Quantum Max Cut on a graph with 7 vertices and 11 edges

On 7 qubits, hᵢⱼ = (1 − SWAPᵢⱼ)/2 projects on a singlet. Bound the top eigenvalue λ of Σ hᵢⱼ over the 11 edges 1–2, 1–6, 2–3, 2–6, 2–7, 3–4, 3–6, 4–5, 4–7, 5–6, 6–7.

Bounds are rounded outwards (lower ones down, upper ones up). Percentages come from the printed bounds, and the share of λ that the matching achieves is rounded down.

Any state's score bounds λ from below. A maximum cut, {1,3,5,7} | {2,4,6}, misses 2–6, and scores 10/2 as a product state. Singlets on the matching 2–7, 3–6, 4–5 leave 1/4 on the other edges, and score 3 + 8/4 = 5.

From above, a star of d edges has Σh ≤ (d+1)/2, so the positive parts of 2⟨h⟩ − 1 form a fractional matching. Its dual, yᵢ + yⱼ ≥ 1 with y = 1 on {2,4,6} (0 elsewhere), gives λ ≤ (11 + 3)/2 = 7.

Squares of Hermitian operators are nonnegative, and expand by h² = h and {hᵢⱼ, hᵢₖ} = (hᵢⱼ + hᵢₖ − hⱼₖ)/2.
  (2 − (h₁₂ + h₂₃ + h₂₆ + h₂₇))² = 4 − 1.5(h₁₂ + h₂₃ + h₂₆ + h₂₇) − 0.5(h₁₃ + h₁₆ + h₁₇ + h₃₆ + h₃₇ + h₆₇), weight 200
  (2 − (h₃₄ + h₄₅ + h₄₇))² = 4 − 2(h₃₄ + h₄₅ + h₄₇) − 0.5(h₃₅ + h₃₇ + h₅₇), weight 150
  (9 − 3(h₁₆ + h₃₆ + h₆₇) − 5h₅₆)² = 81 − 28.5(h₁₆ + h₃₆ + h₆₇) − 42.5h₅₆ − 4.5(h₁₃ + h₁₇ + h₃₇) − 7.5(h₁₅ + h₃₅ + h₅₇), weight 7
The weighted sum is ≥ 0, with constant 200×4 + 150×4 + 7×81 = 1967. Dropping non-edges, each coefficient of −h should reach 300:
  1–2: 200×1.5 = 300
  1–6: 200×0.5 + 7×28.5 = 299.5, short by 0.5
  2–3, 2–7: 200×1.5 = 300
  2–6: 200×1.5 = 300
  3–4, 4–7: 150×2 = 300
  3–6, 6–7: 200×0.5 + 7×28.5 = 299.5, short by 0.5 each
  4–5: 150×2 = 300
  5–6: 7×42.5 = 297.5, short by 2.5
Since h ≤ 1, λ ≤ (1967 + 4)/300 = 6.57.

Diagonalization certifies 6.43506 ≤ λ ≤ 6.43507. Measured from the lower end, the stars are 8.8% off and these squares 2.1%. At level k of a hierarchy, a semidefinite program finds the best sum of squares of degree-k polynomials in Paulis or swaps:
  Pauli level 1 (16 moments): λ ≤ 9.5001, 48% off
  swap level 1 (81 moments): λ ≤ 6.4453, 0.16% off
  Pauli level 2 (81 moments): λ ≤ 6.43580, 0.011% off
  swap level 2 (141 moments, 0.7 s): λ ≤ 6.43507, <0.001% off

Uncertified ⟨h⟩ at swap level 1 (in brackets, the top eigenstate), for one edge of each symmetry class: 0.70 (0.71) on 1–2, 0.59 (0.60) on 1–6, 0.64 (0.64) on 2–3, 0.03 (0.03) on 2–6, 0.65 (0.64) on 3–4, 0.60 (0.60) on 3–6, 0.68 (0.68) on 4–5, 0.67 (0.66) on 5–6.

Total spin 7/2 scores 0. For each lower total spin S, the top eigenvalue, and its bound from swap level 1 with ⟨hS²⟩ = S(S+1)⟨h⟩ imposed:
  S = 5/2, irrep [6,1], dimension 7 − 1 = 6: 3.168; bound 3.169
  S = 3/2, irrep [5,2], dimension 21 − 7 = 14: 5.210; bound 5.236
  S = 1/2, irrep [4,3], dimension 35 − 21 = 14: 6.435; bound 6.444
Only S = 1/2 has a bound reaching λ.

By the printed squares alone, the matching achieves 5/6.57 ≥ 76.1% of λ.